Six particles with springs and a Gaussian core in two dimensions: the lowest level of each permutation symmetry

Six particles of equal mass move in the two-dimensional continuum at zero total momentum, with H = Σpᵢ²/2m + Σv(rᵢⱼ) over 15 pairs and v(r) = r² + 2 exp(−(r/0.5)²). Units are ħ = m = 1. Functions of their positions are sorted by Young diagrams, from the symmetric [6] to the antisymmetric [1,1,1,1,1,1]. Bound the bottom E of the spectrum for each diagram. Which orderings follow?

Bounds and ranges are rounded outwards (lower ends down, upper ends up). Gaps come from the printed numbers.

Pairs. At zero total momentum H is the sum over pairs of ap² + v with a = 2/6 (Hall–Post), so an even pair is above that operator's lowest even level, and an odd pair above its lowest odd one. These are at least 1.658 and 2.471. On average, even pairs outnumber odd ones by the diagram's content, Σ(column − row).
Stars. H is also half the sum, over each choice of a central particle, of the others moving independently around it in ap² + v with a = 1/5 (Lévy-Leblond). They must fill its levels as if each column of the diagram were one kind of fermion. Let Fₙ be the sum of the lowest n states; labels such as 1p count the levels within a partial wave. A column of length n then contributes [(6 − n)Fₙ + nFₙ₋₁]/2. The lowest states are at or above 1.463 (1s), 2.006 (1p ×2) and 2.766 (1d ×2).
diagram | content | even, odd pairs | pairs: E ≥
[6] | 15 | 15, 0 | 24.87
[5,1] | 9 | 12, 3 | 27.30
[4,2] | 5 | 10, 5 | 28.93
[4,1,1] | 3 | 9, 6 | 29.74
[3,3] | 3 | 9, 6 | 29.74
[3,2,1] | 0 | 7.5, 7.5 | 30.96
[3,1,1,1] | −3 | 6, 9 | 32.18
[2,2,2] | −3 | 6, 9 | 32.18
[2,2,1,1] | −5 | 5, 10 | 33.00
[2,1,1,1,1] | −9 | 3, 12 | 34.62
[1,1,1,1,1,1] | −15 | 0, 15 | 37.06
Stars beat pairs for none of these; for [1,1,1,1,1,1] they give 3 F₅ ≥ 33.02.

Upper bounds come from one determinant for each column, a product that has exactly that symmetry because the columns fill nested sets of oscillator orbitals, the lowest being exp(−r²/2s), filled in the order x, y, xx, xy, …. With Q quanta, their internal kinetic energy is (Q + 5)/2s, and their potential energy is a sum of Talmi integrals Iₖ, the means of v in the densities r²ᵏ exp(−r²/2s). As v is convex in r², any tangent α + λr² lies below it, and that solvable problem bounds E from the same side (envelope theory). The gap to the best lower bound is relative to the trial state's kinetic energy.
diagram | Q | ⟨V⟩ | s | E ≤ | envelope: E ≥ | gap
[6] | 0 | 15I₀ | 0.394 | 25.40 | 19.41 | 8.4%
[5,1] | 1 | 12I₀ + 3I₁ | 0.368 | 27.88 | 22.20 | 7.1%
[4,2] | 2 | (39/4)I₀ + (9/2)I₁ + (3/4)I₂ | 0.351 | 30.49 | 25.20 | 16%
[4,1,1] | 2 | 9I₀ + 6I₁ | 0.35 | 30.27 | 25.20 | 5.3%
[3,3] | 3 | (33/4)I₀ + (9/2)I₁ + (9/4)I₂ | 0.338 | 33.26 | 28.34 | 30%
[3,2,1] | 3 | 7I₀ + 7I₁ + I₂ | 0.337 | 32.90 | 28.34 | 16%
[3,1,1,1] | 4 | (23/4)I₀ + (35/4)I₁ − (7/4)I₂ + (9/4)I₃ | 0.329 | 35.89 | 31.59 | 27%
[2,2,2] | 4 | 5I₀ + 8I₁ + 2I₂ | 0.328 | 35.50 | 31.59 | 24%
[2,2,1,1] | 5 | (69/16)I₀ + (153/16)I₁ − (33/16)I₂ + (51/16)I₃ | 0.322 | 38.71 | 34.91 | 24%
[2,1,1,1,1] | 6 | (21/8)I₀ + (93/8)I₁ − (33/8)I₂ + (39/8)I₃ | 0.317 | 41.50 | 38.28 | 19%
[1,1,1,1,1,1] | 8 | 15I₁ − 9I₂ + 9I₃ | 0.308 | 47.33 | 45.10 | 11%

What follows. The bounds order 43 of the 55 pairs of diagrams, through chains of these steps: [6] is below [5,1]; [5,1] is below [4,2], [4,1,1] and [3,3]; [4,2] and [4,1,1] are below [3,2,1], [3,1,1,1] and [2,2,2]; [3,3] and [3,2,1] are below [2,2,1,1] and [2,1,1,1,1]; [3,1,1,1] and [2,2,2] are below [2,1,1,1,1]; [2,2,1,1] and [2,1,1,1,1] are below [1,1,1,1,1,1]. The step from [6] to [5,1] costs between 1.9 and 3.1.